Effective mass along ∇z from the ground state's density, in a body-centred tetragonal lattice with space group I4̄2m

In the infinite continuum, H = −∇² + (∇²√ρ)/√ρ has ground state √ρ, where

ρ = 1 + 0.2 C₁ − 0.6 C₂
C₁ = cos x cos z + cos y cos z
C₂ = sin 2x sin y sin z + sin x sin 2y sin z

The coordinates are the phases of the reciprocal basis vectors, in which ∇² = ∂x² + ∂y² + 1.5∂z². For small k along ∇z the lowest band is φ|k|². Bound φ = m/m*, which is also a mean-field condensate's superfluid fraction at this density.

Bounds are rounded outwards (lower ones down, upper ones up). Percentages come from the printed numbers.

For periodic u, the state √ρ exp(iκ(z + u)) has energy κ²J, where J = ⟨ρ|∇(z + u)|²⟩ is a mean over the cell. The best u is exact to order κ², so φ = min J/1.5. Subdividing the cell proves 0.04 ≤ ρ ≤ 1.96, so φ ≥ 0.04. By Cauchy–Schwarz, any conserved current also gives a lower bound. A uniform one gives φ ≥ 1/⟨1/ρ⟩ ≥ 0.81, and straight streamlines (Leggett) the mean of each line's harmonic mean, φ ≥ 0.86. At fixed z, ρ averages to 1, so no u(z) improves on φ ≤ 1.

Any u has a residual r = ∇·ρ∇(z + u), and correcting it would lower J by exactly ⟨r (−∇·ρ∇)⁻¹ r⟩. Replacing ρ there by its extremes puts the minimum between J − R/0.04 and J − R/1.96, where R = ⟨r (−∇²)⁻¹ r⟩. These 15 waves are needed, with −∇²f = tf:

wave | t | mean square
f₁ = cos x sin z + cos y sin z | 2.5 | 1/2
f₂ = sin 2x sin y cos z + sin x sin 2y cos z | 6.5 | 1/4
f₃ = sin x sin y | 2 | 1/4
f₄ = sin 2z | 6 | 1/2
f₅ = sin 2x sin 2y | 8 | 1/4
f₆ = sin x sin y cos 2z | 8 | 1/8
f₇ = cos x cos y sin 2z | 8 | 1/8
f₈ = sin 3x sin y + sin x sin 3y | 10 | 1/2
f₉ = cos 2x sin 2z + cos 2y sin 2z | 10 | 1/2
f₁₀ = sin 2x sin 2y cos 2z | 14 | 1/8
f₁₁ = sin 3x sin y cos 2z + sin x sin 3y cos 2z | 16 | 1/4
f₁₂ = cos 3x cos y sin 2z + cos x cos 3y sin 2z | 16 | 1/4
f₁₃ = cos 4x sin 2z + cos 4y sin 2z | 22 | 1/2
f₁₄ = cos 3x cos 3y sin 2z | 24 | 1/8
f₁₅ = cos 4x cos 2y sin 2z + cos 2x cos 4y sin 2z | 26 | 1/4

∇z·∇C₁ = −1.5 f₁ and ∇z·∇C₂ = 1.5 f₂. So u = 0 has r = −0.3 f₁ − 0.9 f₂ and R = 0.3²×(1/2)/2.5 + 0.9²×(1/4)/6.5 ≈ 0.04915, giving 0.180 ≤ φ ≤ 0.984, which gains nothing from below. Next vary u in f₁ and f₂.

−∇·(C₁∇f₁) = (3/2) f₄ + 4 f₇ + (5/4) f₉
−∇·(C₂∇f₁) = −(1/2) f₃ + f₅ − f₆ + (3/4) f₈ − (5/2) f₁₀ − (3/2) f₁₁
−∇·(C₁∇f₂) = (3/2) f₃ + 3 f₅ + 3 f₆ + (7/4) f₈ + (9/2) f₁₀ + (5/2) f₁₁
−∇·(C₂∇f₂) = (3/4) f₄ + f₇ − (5/8) f₉ − 2 f₁₂ − (11/8) f₁₃ + 3 f₁₄ + (13/8) f₁₅

With coefficients c₁ and c₂, J = 1.5 + 0.3 c₁ + 0.45 c₂ + 1.25 c₁² + 1.625 c₂². Near its minimum, u = −0.12 f₁ − 0.14 f₂ has J ≈ 1.4509 and
r = 0.01 f₂ + 0.078 f₃ − 0.027 f₄ + 0.012 f₅ + 0.156 f₆ + 0.012 f₇ − 0.005 f₈ + 0.0825 f₉ + 0.306 f₁₀ + 0.178 f₁₁ + 0.168 f₁₂ + 0.1155 f₁₃ − 0.252 f₁₄ − 0.1365 f₁₅.
Then R ≈ 0.00414 (its largest parts being 20% from f₁₀, 18% from f₃ and 12% from f₁₁), so 0.898 ≤ φ ≤ 0.966. The best u has the symmetry of ∇z·∇ρ, and all such waves up to a cutoff give:

symmetrized waves in u | J/1.5 ≤ | φ ≥ | φ ≤ | width/(1 − φ) | time
5 with t ≤ 6.5 | 0.967 | 0.909 | 0.966 | 157% | 1 ms
11 with t ≤ 10.5 | 0.967 | 0.920 | 0.966 | 127% | 9 ms
25 with t ≤ 22 | 0.965 | 0.949 | 0.965 | 44% | 1 ms
60 with t ≤ 38.5 | 0.9639 | 0.9612 | 0.9638 | 7.2% | 1 ms
136 with t ≤ 66.5 | 0.96370 | 0.96319 | 0.96369 | 1.4% | 11 ms
301 with t ≤ 118.5 | 0.963658 | 0.963563 | 0.963656 | 0.26% | 14 ms
576 with t ≤ 184 | 0.963650 | 0.963630 | 0.963650 | 0.055% | 57 ms

So 1.037721 ≤ m*/m ≤ 1.037743. The table's percentages take 1 − φ as 0.03635. Second order in ρ − 1 gives 1 − 0.04915/1.5, which is provably too high, by about 9.9% of 1 − φ. Along ∇x, φ lies in [0.9566, 0.9570], so that direction is heavier.

Changing the modulation gives:

ρ | second order | certified φ
1 + 0.1 C₁ − 0.3 C₂ | 0.9918 | [0.9916, 0.9917]
1 − 0.6 C₂ | 0.9792 | [0.9776, 0.9777]
1 + 0.2 C₁ | 0.9880 | [0.9877, 0.9878]